Weighted Anderson clusters for the spin-½ Heisenberg J₁–J₂ chain with four-spin exchange

Each site n ∈ ℤ has a spin Sₙ of length ½ (ħ = 1), and

H = Σₙ [Sₙ·Sₙ₊₁ + 0.75 Sₙ·Sₙ₊₂ − 4 (Sₙ·Sₙ₊₁)(Sₙ₊₂·Sₙ₊₃)].

Bound the ground-state energy per site, e, by sharing each coupling among its copies in a finite cluster, equally and then optimally.

Gaps come from the printed, rounded bounds.

If the translates of K add up to H, then e is at least K's lowest level. All bounds are verified and rounded outwards. On S₁…S₄, equal shares give

K = (1/3) (S₁·S₂ + S₂·S₃ + S₃·S₄) + (3/8) (S₁·S₃ + S₂·S₄) − 4 (S₁·S₂)(S₃·S₄).

For total spin 0, with S₁ + S₂ of length 0 or 1, the matrix is [[−11/4, −5√3/48], [−5√3/48, −5/8]]. The sectors of K begin at −(81 + 2√669)/48 ≈ −2.7652 for total spin 0 (2 multiplets), −0.380 for 1 (3) and 0.1875 for 2 (1). So e ≥ −2.766.

The lowest multiplet has ⟨S₁·S₂⟩ = −0.74, ⟨S₂·S₃⟩ = 0.07 and ⟨S₃·S₄⟩ = −0.74. To first order, moving part of a positive coupling to a copy with a higher mean raises the level. Optimizing and rounding gives

K = −0.25 S₁·S₂ + 1.5 S₂·S₃ − 0.25 S₃·S₄ + 0.375 S₁·S₃ + 0.375 S₂·S₄ − 4 (S₁·S₂)(S₃·S₄).

For total spin 0, with S₁ + S₂ of length 0 or 1, the matrix is [[−15/8, 3√3/16], [3√3/16, −3/2]]. The sectors of K begin at −2.0625 for total spin 0, −1.231 for 1 and 0.1875 for 2. So e ≥ −2.0625.

Matrix-product states of bond dimension χ give e ≤ −1.501 (χ = 2), −1.514 (χ = 4) and −1.528 (χ = 8 to 48). For 9 of the 11 clusters tried, picked by their results, the table has the lower bound with equal shares, that level's total spin, and the bound with optimized shares. A gap is the distance to −1.528 as a fraction of |e| ≈ 1.528.

cluster | states | equal shares | total spin | gap | optimized | gap | time
S₁…S₄ | 16 | −2.766 | 0 | 81% | −2.0625 | 35% | 0.01 s
S₁…S₅ | 32 | −1.725 | ½ | 13% | −1.724 | 13% | 0.02 s
S₁…S₆ | 64 | −1.995 | 0 | 31% | −1.724 | 13% | 0.03 s
S₁…S₇ | 128 | −1.633 | ½ | 6.9% | −1.608 | 5.2% | 0.07 s
S₁…S₈ | 256 | −1.813 | 0 | 19% | −1.608 | 5.2% | 0.2 s
S₁…S₉ | 512 | −1.594 | ½ | 4.3% | −1.576 | 3.1% | 0.5 s
S₁…S₁₀ | 1024 | −1.735 | 0 | 14% | −1.573 | 2.9% | 8 s
S₁…S₁₁ | 2048 | −1.579 | ½ | 3.3% | −1.558 (unconverged) | 2.0% | 12 s
S₁…S₁₃ | 8192 | −1.569 | ½ | 2.7% | −1.560 (unconverged) | 2.1% | 16 s

So −1.558 ≤ e ≤ −1.528. The lower bound comes from the row S₁…S₁₁, by a separate certificate that is not printed. Optimized, S₁…S₁₁ already beats the −1.569 of 13 spins with equal shares. On S₁…S₁₀ optimizing gains 0.162. With the rest kept equal, reweighting Sₙ·Sₙ₊₁ alone recovers 96% of the unrounded gain; Sₙ·Sₙ₊₂ alone, 1%; (Sₙ·Sₙ₊₁)(Sₙ₊₂·Sₙ₊₃) alone, 94% (separate gains need not add up).

On S₁…S₁₀, the rounded shares below, listed from left to right, prove e ≥ −1.576. This cluster's −1.573 in the table above uses the shares before rounding. At the optimum, some state of the lowest level gives all copies of a term one mean. The means are uncertified.

term | copies' means at equal shares | new shares | common mean at the optimum | trial state
Sₙ·Sₙ₊₁ | −0.74, 0.01, −0.73, −0.01, −0.72, −0.01, −0.73, 0.01, −0.74 | −0.36, 0.08, 0.22, 0.18, 0.83, 0.2, 0.21, 0.04, −0.4 | −0.395 | −0.370
Sₙ·Sₙ₊₂ | −0.02, −0.01, −0.004, −0.01, −0.01, −0.004, −0.01, −0.02 | −0.18, 0.34, −0.13, 0.36, 0.39, −0.15, 0.35, −0.23 | 0.044 | −0.003
(Sₙ·Sₙ₊₁)(Sₙ₊₂·Sₙ₊₃) | 0.55, 0.04, 0.54, 0.03, 0.54, 0.04, 0.55 | −0.62, −0.34, −0.37, −1.28, −0.35, −0.37, −0.67 | 0.303 | 0.289

Periodic rings have the uncertified energies per site −1.5454 for 14 sites (inside [−1.558, −1.528]), −1.4280 for 15 (above) and −1.5398 for 16 (inside).

With coupling J on (Sₙ·Sₙ₊₁)(Sₙ₊₂·Sₙ₊₃), the cluster S₁…S₄ has these rounded best shares. The upper bounds use χ ≤ 16.

J | equal-share bound | shares of Sₙ·Sₙ₊₁ | Sₙ·Sₙ₊₂ | e ≥ | e ≤
−1 | −1.111 | 0.25, 0.75, 0 | 0.375, 0.375 | −0.75 | −0.668
−2 | −1.654 | 0, 1, 0 | 0.375, 0.375 | −1.1875 | −0.952
−6 | −3.886 | −0.5, 2, −0.5 | 0.375, 0.375 | −2.9375 | −2.107
−8 | −5.008 | −0.75, 2.5, −0.75 | 0.375, 0.375 | −3.8125 | −2.686